Delsarte–Yudin bounds for 64 axes on ℝP² with the Yukawa repulsion exp(−5r)/r

N = 64 undirected axes in ℝ³ act as classical particles. Two at an angle θ have the distance r = sin θ. The energy E sums exp(−5r)/r over all 2016 pairs, and E₀ is its minimum.

Bounds are rounded outwards (lower ones down, upper ones up). Gaps come from the printed bounds, and shares of the gap are rounded so that they add up.

Write exp(−5r)/r as f(t), with t = cos²θ. The zonal polynomials of ℝP² are P₁ = (3t − 1)/2, P₂ = (35t² − 30t + 3)/8, P₃ = (231t³ − 315t² + 105t − 5)/16, P₄ = (6435t⁴ − 12012t³ + 6930t² − 1260t + 35)/128, P₅ = (46189t⁵ − 109395t⁴ + 90090t³ − 30030t² + 3465t − 63)/256, P₆ = (676039t⁶ − 1939938t⁵ + 2078505t⁴ − 1021020t³ + 225225t² − 18018t + 231)/1024, … By the addition theorem, each structure factor S_k = 1 + (1/32) Σ_pairs P_k(t) is a sum of squares. For h = Σ c_k P_k,
E = 2048 c₀ − 32 h(1) + Σ_pairs (f − h) + 32 Σ_(k≥1) c_k S_k,
so E₀ ≥ 2048 c₀ − 32 h(1) if h ≤ f and c₁, c₂, … ≥ 0.

Where should h touch f? The uniform moments are ⟨t^j⟩ = 1/3, 1/5, 1/7, 1/9, 1/11, 1/13, 1/15, 1/17, 1/19, … If S₁ to S_m vanished, a particle's 63 partners would have Σ t^j = 64⟨t^j⟩ − 1 = 61/3, 59/5, 57/7, 55/9, 53/11, 51/13, 49/15, 47/17, 45/19, … up to j = m. Rule m, the Gauss or Radau quadrature for these sums, puts w partners at each root t of a polynomial. As f's derivatives are nonnegative, its Hermite interpolant there is an h ≤ f. Each has c_k ≥ 0, and proves E₀ ≥ 32 Σ w f. The last column is the rule's own 1 + Σ w P_(m+1)(t), which no real configuration can make negative. All entries are calculated from the unrounded t and w.
m | polynomial | t (w) | f(t) | lower bound | S_(m+1)
1 | 189t − 61 | 0.323 (63) | 0.01984 | 40 | −23
2 | t(305t − 177) | 0 (27.96), 0.580 (35.04) | 0.006738, 0.06051 | 73.8 | −19
3 | 1015t² − 840t + 81 | 0.111 (40.98), 0.716 (22.02) | 0.009522, 0.1308 | 104.6 | −16
4 | t(1701t² − 1820t + 375) | 0 (17.84), 0.279 (30.04), 0.791 (15.12) | 0.006738, 0.01685, 0.2231 | 127.9 | −13
5 | 11319t³ − 14805t² + 4725t − 215 | 0.054 (29.27), 0.418 (22.61), 0.836 (11.12) | 0.007953, 0.02890, 0.3249 | 143.9 | −11
6 | t(18447t³ − 28413t² + 12285t − 1295) | 0 (13.01), 0.156 (23.79), 0.522 (17.52), 0.862 (8.67) | 0.006738, 0.01101, 0.04556, 0.4222 | 153.88 | −9.5
7 | 57915t⁴ − 102102t³ + 55440t² − 9450t + 245 | 0.031 (22.42), 0.258 (19.44), 0.595 (13.97), 0.878 (7.17) | 0.007409, 0.01563, 0.06531, 0.5019 | 159.41 | −7.2
8 | t(85085t⁴ − 167310t³ + 108108t² − 25410t + 1575) | 0 (10.04), 0.095 (19.03), 0.342 (16.04), 0.643 (11.55), 0.887 (6.34) | 0.006738, 0.009036, 0.02133, 0.08424, 0.5534 | 161.94 | −4.2
9 | 877591t⁵ − 1859715t⁴ + 1351350t³ − 390390t² + 38115t − 567 | 0.018 (17.07), 0.155 (15.95), 0.392 (13.66), 0.664 (10.29), 0.890 (6.03) | 0.007114, 0.01097, 0.02603, 0.09510, 0.5729 | 162.659 | 1.3
At m = 10, the rule has a root outside (0, 1). Rule 9 has S₁₁ = 12, S₁₂ = −5.6, S₁₃ = 0.060, S₁₄ = 0.20, S₁₅ = 0.47.

For an explicit h of degree 5, round the nodes to 0.05, 0.05, 0.4, 0.4, 0.85, 0.85 (doubled where h is tangent). Calculated unrounded and shown to 4 decimals, f's divided differences are
order 0: 0.0078, 0.0078, 0.0268, 0.0268, 0.3723, 0.3723
order 1: 0.0243, 0.0543, 0.109, 0.7678, 3.6446
order 2: 0.0858, 0.1564, 1.4639, 6.393
order 3: 0.2016, 1.6344, 10.9536
order 4: 1.791, 11.6491
order 5: 12.3226
h = 0.0078 + 0.0243(t − 0.05) + 0.0858(t − 0.05)² + 0.2016(t − 0.05)²(t − 0.4) + 1.791(t − 0.05)²(t − 0.4)² + 12.3226(t − 0.05)²(t − 0.4)²(t − 0.85)
= 0.0032 + 0.1855t − 2.3425t² + 11.0048t³ − 19.7736t⁴ + 12.3226t⁵
= 0.0918 + 0.3447 P₁ + 0.3936 P₂ + 0.3143 P₃ + 0.1872 P₄ + 0.0683 P₅.
Here f − h = (t − 0.05)²(t − 0.4)²(t − 0.85)² f⁽⁶⁾(ξ)/720 ≥ 0, h(1) = 1.3999 and E₀ ≥ 143.

Rule 9 violates S₁₂ ≥ 0. Linear programs go further, with h ≤ f proved in interval arithmetic.
degree | k > 9 held at S_k ≈ 0 | nearest shells t (w) with w ≥ 0.01, uncertified | lower bound | next S_k ≤ −0.002 (k ≤ 28) | seconds
12 | 12 | 0.401 (13.1), 0.666 (10.12), 0.89 (6) | 162.705 | S₁₃ = −5.9 | 0.05
13 | 12, 13 | 0.422 (11.21), 0.67 (9.79), 0.89 (5.96) | 162.769 | S₁₄ = −5.7 | 0.05
14 | 12, 13, 14 | 0.477 (6.59), 0.677 (9.13), 0.891 (5.91) | 162.840 | S₁₅ = −5.1 | 0.05
15 | 12, 13, 14, 15 | 0.549 (4.72), 0.687 (7.88), 0.891 (5.86) | 162.905 | S₁₆ = −4.1 | 0.06
28 | 12, 13, 14, 15, 16, 17, 20, 23, 24, 25, 26 | 0.618 (6.24), 0.71 (4.79), 0.892 (5.79) | 162.970 | – | 0.1

The best of 1000 numerical descents has, numerically, the point group D2h, 23 kinds of site and the Delaunay coordinations 5 (×6), 6 (×58), with t from 0 to 0.909. Its verified energy gives 162.970 ≤ E₀ ≤ 163.546. Relative to the upper bound, the gap is 76% at degree 1, 55% at 2, 36% at 3, 22% at 4, 12% at 5, 5.9% at 6, 2.5% at 7, 0.98% at 8, 0.54% at 9, 0.51% at 12, 0.48% at 13, 0.43% at 14, 0.39% at 15 and 0.35% at 28.

Of the remaining gap of 0.576, Σ (f − h) supplies 54.4% (all shares are uncertified, and from unrounded values). Here the trial's pairs are assigned to the relaxed optimum's nearest shell in t, for the first 7 of 11:
r | partners, relaxed | partners, trial | share of gap
0.329 | 5.79 | 6.03 | 51.7%
0.538 | 4.79 | 3.97 | 1.7%
0.618 | 6.24 | 7.25 | 0.8%
0.763 | 8.43 | 6.66 | 0.2%
0.834 | 6.44 | 7.44 | under 0.1%
0.883 | 1.29 | 3.34 | under 0.1%
0.920 | 9.34 | 5.81 | under 0.1%
The S_k supply 45.6%, with 16.1% from those that the next table leaves out. Forbidding P_k at degree 28 adds the last column to the relative gap. A 0 means zero within the solvers' tolerance.
k | c_k | relaxed S_k | trial S_k | share of gap | loss
1 | 0.455 | 0 | 4.7×10⁻⁵ | 0.1% | 89%
2 | 0.548 | 0 | 0.00091 | 2.8% | 69%
7 | 0.0789 | 0 | 0.0037 | 1.6% | 4.5%
8 | 0.0321 | 0 | 0.030 | 5.4% | 1.9%
9 | 0.00822 | 0 | 0.094 | 4.3% | 0.50%
10 | 0 | 3.9 | 4.9 | 0% | 0
11 | 0 | 5.2 | 2.9 | 0% | 0
12 | 0.00241 | 0 | 0.76 | 10.1% | 0.12%
14 | 0.00390 | 0 | 0.24 | 5.2% | 0.078%

No slack term can exceed the gap, so a ground state has every r ≥ 0.18 (by interval bounds on the last f − h; the trial's least is 0.301) and S₁ ≤ 0.576/(32c₁) ≤ 0.040.